Replacing an exponential by a rational function for a Yukawa well in two dimensions

(a) A particle in two dimensions has H = −∇² + V with V = −1/r − 4e^(−r)/r (ħ²/2m = 1). E₀ is its lowest energy with angular momentum ℓ = 1. Enclose E₀ using only rational arithmetic for the lower bound.
(b) As in (a), with V = −2/r − 4e^(−r)/r.
(c) As in (a), with V = −4/r − 4e^(−r)/r.

Bounds are rounded outwards (lower ones down, upper ones up). Gaps and percentages come from the rounded numbers as printed.

(a) Writing ψ = re^(iθ)f(r) makes f a radial function in 4 dimensions, with ∇²f = f″ + 3f′/r and weight r³.

For real W(r), integrating ‖f′ + Wf‖² by parts gives H = A†A + U, with A = d/dr + W and U = V + div W − W², where div W = W′ + 3W/r (it is enough to treat f that vanish near r = 0). As A†A ≥ 0, E₀ ≥ inf U, and a number lies under U if the difference can be written with no negative term. Cutting the series of e^r makes the well deeper, so V may be replaced by a rational function under it.

With V ≥ −1/r − 4/(r + r²) and W = (4r + 7)/(4(r + 1)),
  div W − W² = −(16r³ + 8r² − 71r − 84)/(16r(r + 1)²)
  r(r + 1)²(U + 1) = r²/2 − 9r/16 + 1/4 = (1/2)(r − 9/16)² + 47/512 ≥ 0
so E₀ ≥ −1.

With V ≥ −1/r − 4/(r + r² + r³/2) and W = (8r + 19)/(10(r + 1)),
  div W − W² = −(64r³ + 64r² − 339r − 570)/(100r(r + 1)²)
  r(r + 1)²(r² + 2r + 2)(U + 33/50) = r⁵/50 − 7r⁴/25 + 29r³/20 + 4r²/25 − 5r/2 + 7/5 = r(r − 1)²[(1/50)(r − 6)² + 23/100] + (23/10)(r − 3/4)² + 17/160 ≥ 0
so E₀ ≥ −33/50 = −0.66.

Upper bound. With the true V, f = e^(−ar) has ⟨H⟩ = a² − 2a/3 − (8a/3)(2a/(2a + 1))³, least near a = 1.23. For a = 5/4, E₀ ≤ 25/16 − 5/6 − (10/3)(5/7)³ = −2665/5488 < −0.485.

So −0.660 ≤ E₀ ≤ −0.485, a gap of 12% of the kinetic energy (1.48). Numerically (uncertified) E₀ ≈ −0.5053. On the same scale the lower bounds −1.000 and −0.660 miss it by 33% and 10%, and the upper by 1.4%.

(b) With V ≥ −2/r − 4/(r + r²) and W = (8r + 13)/(6(r + 1)),
  div W − W² = −(64r³ + 64r² − 179r − 234)/(36r(r + 1)²)
  r(r + 1)²(U + 67/33) = 25r³/99 + 28r²/99 − 395r/396 + 1/2 = (r − 5/6)²(25r/99 + 19/27) + 11/972 ≥ 0
so E₀ ≥ −67/33 > −2.031.

With V ≥ −2/r − 4/(r + r² + r³/2) and W = (15r + 26)/(12(r + 1)),
  div W − W² = −(225r³ + 240r² − 668r − 936)/(144r(r + 1)²)
  r(r + 1)²(r² + 2r + 2)(U + 33/20) = 7r⁵/80 − 23r⁴/120 + 623r³/360 + 31r²/90 − 109r/45 + 1 = r(r − 2/3)²[(7/80)(r − 3/7)² + 2647/1680] + (5/2)(r − 169/270)² + 599/29160 ≥ 0
so E₀ ≥ −33/20 = −1.65.

Upper bound. With the true V, f = e^(−ar) has ⟨H⟩ = a² − 4a/3 − (8a/3)(2a/(2a + 1))³, least near a = 1.70. For a = 5/3, E₀ ≤ 25/9 − 20/9 − (40/9)(10/13)³ < −1.467.

So −1.650 ≤ E₀ ≤ −1.467, a gap of 6.4% of the kinetic energy (2.88). Numerically (uncertified) E₀ ≈ −1.4792. On the same scale the lower bounds −2.031 and −1.650 miss it by 19% and 5.9%, and the upper by 0.42%.

(c) With V ≥ −4/r − 4/(r + r²) and W = (17r + 22)/(8(r + 1)),
  div W − W² = −(289r³ + 340r² − 412r − 528)/(64r(r + 1)²)
  r(r + 1)²(U + 29/6) = 61r³/192 + 17r²/48 − 35r/48 + 1/4 = (r − 2/3)²(61r/192 + 59/180) + (9/20)(r − 13/27)² ≥ 0
so E₀ ≥ −29/6 > −4.8334.

With V ≥ −4/r − 4/(r + r² + r³/2) and W = (42r + 55)/(20(r + 1)),
  div W − W² = −3(588r³ + 700r² − 845r − 1100)/(400r(r + 1)²)
  r(r + 1)²(r² + 2r + 2)(U + 111/25) = 3r⁵/100 − 31r⁴/100 + 839r³/400 + 213r²/200 − 389r/200 + 1/2 = (r − 1/2)²[(3/100)r(r − 14/3)² + 347r/300 + 7573/8000] + (15987/8000)(r − 53/146)² ≥ 0
so E₀ ≥ −111/25 = −4.44.

Upper bound. With the true V, f = e^(−ar) has ⟨H⟩ = a² − 8a/3 − (8a/3)(2a/(2a + 1))³, least near a = 2.49. For a = 5/2, E₀ ≤ 25/4 − 20/3 − (20/3)(5/6)³ = −1385/324 < −4.2746.

So −4.4400 ≤ E₀ ≤ −4.2746, a gap of 2.7% of the kinetic energy (6.19). Numerically (uncertified) E₀ ≈ −4.27936. On the same scale the lower bounds −4.8334 and −4.4400 miss it by 9.0% and 2.6%, and the upper by 0.077%.